Weighted cluster bounds for the spinless t–V model on the chain with third-neighbour bonds at n = 1/2

Spinless fermions move on an infinite one-dimensional lattice. The bonds are of two types:
  α (first neighbours): j–(j+1), with t = 1, V = 2
  β (third neighbours): j–(j+3), with t = 0.25, V = 0.5
Each site has four bonds.

  H = Σ_bonds [−t T_ij + V q_i q_j],

with T_ij = c†_i c_j + h.c. and q_i = n_i − ½. There are n = 1/2 fermions per site, and e is the ground-state energy per site. How well do clusters of 2 to 14 sites bound e from below?

Bounds are rounded outwards (lower ones down, upper ones up). Unless stated otherwise, gaps and percentages come from the printed numbers.

Single bonds. First write H as a sum of two-site operators h.
  α, 1 per cell: h = −T_12 + 2 q_1 q_2. With N = 0 to 2 fermions the lowest levels are 0.5, −1.5 and 0.5.
  β, 1 per cell: h = −0.25 T_12 + 0.5 q_1 q_2. The levels are 0.125, −0.375 and 0.125.
The minima add, so e ≥ −1.5 − 0.375 = −1.8750.

Upper bounds come from trial states. Uncorrelated sites, filled at random, have energy 0. A Hartree–Fock state in a doubled cell (densities that differ by up to 0.74 on equivalent sites) gives e ≤ −0.89977. A matrix-product state of bond dimension 16 gives e ≤ −0.90424. A gap is the distance from a lower bound to −0.90424, relative to the energy 0.90424 gained over the uncorrelated sites.

Anderson's clusters. Averaging a ground state over the lattice's symmetries keeps its energy and gives equivalent terms equal means. So if a cluster operator h has the same total coefficient, for each type of term, as one cell of H, then e = ⟨h⟩, which is at least the lowest level λ of h over all sectors of particle number. Particle–hole symmetry makes a chemical potential unnecessary. A cluster's means refer to the lowest state of h, or to a mixture if there are several. The table gives the lower bound on e when each total is shared equally, and when the shares are optimized.
row | sites | shape | bonds | largest sector | equal weights | optimized | gap | seconds
(a) | 0 1 3 | path | 1α 1β | 3 | −1.52639 | −1.52639 | 69% | <0.1
(b) | 0 1 2 3 | 4-ring | 3α 1β | 6 | −1.06541 | −1.01582 | 12% | <0.1
(c) | 0 1 2 4 | star | 2α 1β | 6 | −1.08211 | −1.08211 | 20% | <0.1
(d) | 0 1 2 3 4 | three 4-rings | 4α 2β | 10 | −0.97972 | −0.93822 | 3.8% | <0.1
(e) | 0 2 3 4 6 | star | 2α 2β | 10 | −1.06510 | −1.06510 | 18% | <0.1
(f) | 0 1 2 3 4 5 | five 4-rings | 5α 3β | 20 | −0.99400 | −0.92793 | 2.6% | 0.1
(g) | 0 1 2 3 4 6 | three 4-rings, one dangling site | 4α 3β | 20 | −0.99600 | −0.93793 | 3.7% | 0.1
(h) | 0 1 2 3 4 5 6 | seven 4-rings | 6α 4β | 35 | −0.95896 | −0.91976 | 1.7% | <0.1
(i) | 0 2 3 4 5 6 8 | three 4-rings, two dangling sites | 4α 4β | 35 | −1.00119 | −0.93789 | 3.7% | 0.1
(j) | 0 1 2 3 4 5 6 7 | nine 4-rings | 7α 5β | 70 | −0.96560 | −0.91833 | 1.6% | 0.2
(k) | 0 1 2 3 4 5 6 7 8 | eleven 4-rings | 8α 6β | 126 | −0.94726 | −0.91278 | 0.94% | 0.3
(l) | 0 1 2 3 4 5 6 7 8 9 | 13 4-rings | 9α 7β | 252 | −0.95052 | −0.91223 | 0.88% | 0.6
(m) | 0 1 2 3 4 5 6 7 8 9 10 11 | 17 4-rings | 11α 9β | 924 | −0.94125 | −0.90897 | 0.52% | 1
(n) | 0 1 2 3 4 5 6 7 8 9 10 11 12 13 | 21 4-rings | 13α 11β | 3432 | −0.93503 | −0.90716 | 0.32% | 6
With equal weights (f), (g), (i), (j) and (l) each lose to some smaller cluster. Optimized, (f) with 6 sites beats every equal-weight row.

Number the sites as listed, from 1. Row (b) has bonds α 12 23 34, β 14. Its optimized weights round to
  h = −0.67(T_12 + T_34)/2 − 0.33 T_23 − 0.25 T_14 + 0.96(q_1 q_2 + q_3 q_4)/2 + 1.04 q_2 q_3 + 0.5 q_1 q_4.
With 0, 1, 2, … fermions the lowest levels are about 0.62, −0.67, −1.018, −0.67, 0.62. The proved minimum gives e ≥ −1.01824. A separate certificate, not shown, has less rounded coefficients, and its own minimum over all particle numbers gives −1.01582.

Row (d) has bonds α 12 23 34 45, β 14 25. Its optimized weights round to
  h = −0.45(T_12 + T_45)/2 − 0.55(T_23 + T_34)/2 − 0.25(T_14 + T_25)/2 − 0.43(q_1 q_2 + q_4 q_5)/2 + 2.43(q_2 q_3 + q_3 q_4)/2 + 0.5(q_1 q_4 + q_2 q_5)/2.
The levels are about 0.62, −0.80, −0.938, −0.938, −0.80, 0.62. The proved minimum gives e ≥ −0.93823. A separate certificate with less rounded coefficients gives −0.93822.

Row (f) has bonds α 12 23 34 45 56, β 14 25 36. Its optimized weights round to
  h = −0.23(T_12 + T_56)/2 − 0.43(T_23 + T_45)/2 − 0.34 T_34 − 0.15(T_14 + T_36)/2 − 0.1 T_25 − 0.4(q_1 q_2 + q_5 q_6)/2 + 1.36(q_2 q_3 + q_4 q_5)/2 + 1.04 q_3 q_4 + 0.51(q_1 q_4 + q_3 q_6)/2 − 0.01 q_2 q_5.
The levels are about 0.62, −0.75, −0.922, −0.928, −0.922, −0.75, 0.62. The proved minimum gives e ≥ −0.92805. A separate certificate with less rounded coefficients gives −0.92793.

Row (k) has bonds α 12 23 34 45 56 67 78 89, β 14 25 36 47 58 69. In its certificate, h is the sum over rows of the coefficient times the average of the operators.
operators | equal share | mean at equal shares (uncertified) | optimized coefficient, rounded
T_ij on α bonds, total −1:
  T_12, T_89 | 1/4 | 0.75 | −0.09
  T_23, T_78 | 1/4 | 0.37 | −0.18
  T_34, T_67 | 1/4 | 0.53 | −0.33
  T_45, T_56 | 1/4 | 0.44 | −0.4
T_ij on β bonds, total −0.25:
  T_14, T_69 | 1/3 | −0.07 | −0.05
  T_25, T_58 | 1/3 | 0.0002 | −0.09
  T_36, T_47 | 1/3 | −0.01 | −0.11
q_i q_j on α bonds, total 2:
  q_1 q_2, q_8 q_9 | 1/4 | −0.22 | −0.03
  q_2 q_3, q_7 q_8 | 1/4 | −0.14 | 0.44
  q_3 q_4, q_6 q_7 | 1/4 | −0.20 | 0.69
  q_4 q_5, q_5 q_6 | 1/4 | −0.18 | 0.9
q_i q_j on β bonds, total 0.5:
  q_1 q_4, q_6 q_9 | 1/3 | −0.12 | 0.08
  q_2 q_5, q_5 q_8 | 1/3 | −0.10 | 0.17
  q_3 q_6, q_4 q_7 | 1/3 | −0.13 | 0.25
The levels are about 0.62, −0.22, −0.66, −0.877, −0.913, −0.913, −0.877, −0.66, −0.22, 0.62. The proved minimum gives e ≥ −0.91283. A separate certificate with less rounded coefficients gives −0.91278. Equal weights let ⟨T_12⟩ exceed ⟨T_23⟩ by 0.38, and the optimum brings both to about 0.49.

Reweighting (k) gains 0.03448, or 80% of its gap at equal weights. By the unrounded bounds of separate runs, reweighting only q_i q_j gives 82% of that gain and only T_ij gives 59%.

The gap 0.00854 of (k) splits among the terms of H by the difference of their uncertified means:
term | coefficient per site | mean in the bound | in the best trial state | part of the gap
T_ij on α bonds | −1 | 0.4945 | 0.4719 | 0.0226
T_ij on β bonds | −0.25 | −0.0595 | −0.0280 | −0.0079
q_i q_j on α bonds | 2 | −0.1852 | −0.1870 | −0.0036
q_i q_j on β bonds | 0.5 | −0.1255 | −0.1307 | −0.0026

Result: −0.90716 ≤ e ≤ −0.90424, a gap of 0.32%. The lower bound comes from row (n), by a separate certificate that is not shown.